Bazley's matrices for the lowest S state of two particles of masses 5/4 and 1 around a charge 2

In the continuum, with a fixed nucleus, in units of 1/2 bohr and 4 hartree,
H = 0.4p₁² + p₂²/2 − 1/r₁ − 1/r₂ + 1/(2r₁₂).
Bound E, the bottom of the spectrum with L = 0 and even parity.

Final and intermediate bounds are rounded outwards (lower ones down, upper ones up). Gaps come from the printed bounds.

1. No repulsion. The lowest S levels Eₖ are −9/8 (1s1s), −3/4 (1s2s), −49/72 (1s3s), −21/32 (1s4s) and −21/32 (2s1s), with the continuum at −5/8, so E ≥ −1.125. The radial functions, before normalizing, are
1s of particle 1: e^(−5r/4); 1s of particle 2: e^(−r); 2s of particle 2: (2 − r)e^(−r/2); 3s of particle 2: (27 − 18r + 2r²)e^(−r/3).

2. The matrix B of r₁₂. With x < y the two radii, r₁₂'s Legendre series contains (x²/(3y) + y)P₀. Call the radial integrals Dₖ. For example, particle 1's 1s cloud, spherically averaged, lies at a mean distance r + 0.64/r − (0.64/r + 0.4)e^(−5r/2) from a point at radius r.
B₁₁ = D₀ ≈ 1.97846
B₁₂ = D₀ ≈ −0.478088
B₂₂ = D₀ ≈ 6.14199
B₁₃ = D₀ ≈ −0.203058
B₂₃ = D₀ ≈ −1.81467
B₃₃ = D₀ ≈ 13.5659

3. Projecting the repulsion. On any span of these states, 1/(2r₁₂) ≥ B⁻¹/2 by Cauchy–Schwarz, while states outside it keep at least the next bare level. With 1s1s alone, B₁₁ ≤ 1.9785 gives E ≥ min(−9/8 + 1/(2·1.9785), −3/4) ≥ −0.8723.
For more states, let M = 2B + diag(1/(Eₖ − e)). By Sylvester's law of inertia, the projected operator has as many levels below e as there are Eₖ < e, less the number of M's negative pivots. Each M below comes from the rounded B, and its pivots have the same signs with the exact B.
With 1s2s added, at e = −0.8695, above one bare level, M ≈ [0.04303, −0.956176; −0.956176, 20.65218] has pivots 0.043, −0.60. So E ≥ −0.8695.
With 1s3s added, at e = −0.8688, above one bare level, M ≈ [0.05372, −0.956176, −0.406116; −0.956176, 20.70149, −3.62934; −0.406116, −3.62934, 32.4440] has pivots 0.054, 3.68, −2.64. So E ≥ −0.8688.
Likewise, at e = −0.6673, above three bare levels, M ≈ [1.77208, −0.956176, −0.406116; −0.956176, 0.19208, −3.62934; −0.406116, −3.62934, −48.3083] has pivots 1.77, −0.32, −2.67, so the second S level is at least −0.6673.

4. A trial state. Couple the orbitals e^(−3r) (s) and e^(−2r) (s), which have ⟨p²⟩ = 9 and 4, and ⟨1/r⟩ = 3 and 2.
The first has the potential 1/r − (1/r + 3)e^(−6r), which over the second's radial density 32r²e^(−4r) gives F⁰ = 2 − 0.32 − 0.192 = 1.488.
Multiplying the exponents by t gives ⟨H⟩ ≤ 5.6t² − 4.256t, whose minimum at t ≈ 0.3800 proves E ≤ −0.8086.

Result: −0.8688 ≤ E ≤ −0.8086. Relative to the trial energy's rise above step 1, 0.3164, the gaps are 20.1% (one state), 19.2% (two states) and 19.0% (three states). A large basis gives −0.8229 (uncertified), 0.0459 above the lower bound and 0.0143 below the upper. Removing the outer particle within this sector takes between 0.734 and 0.976 hartrees.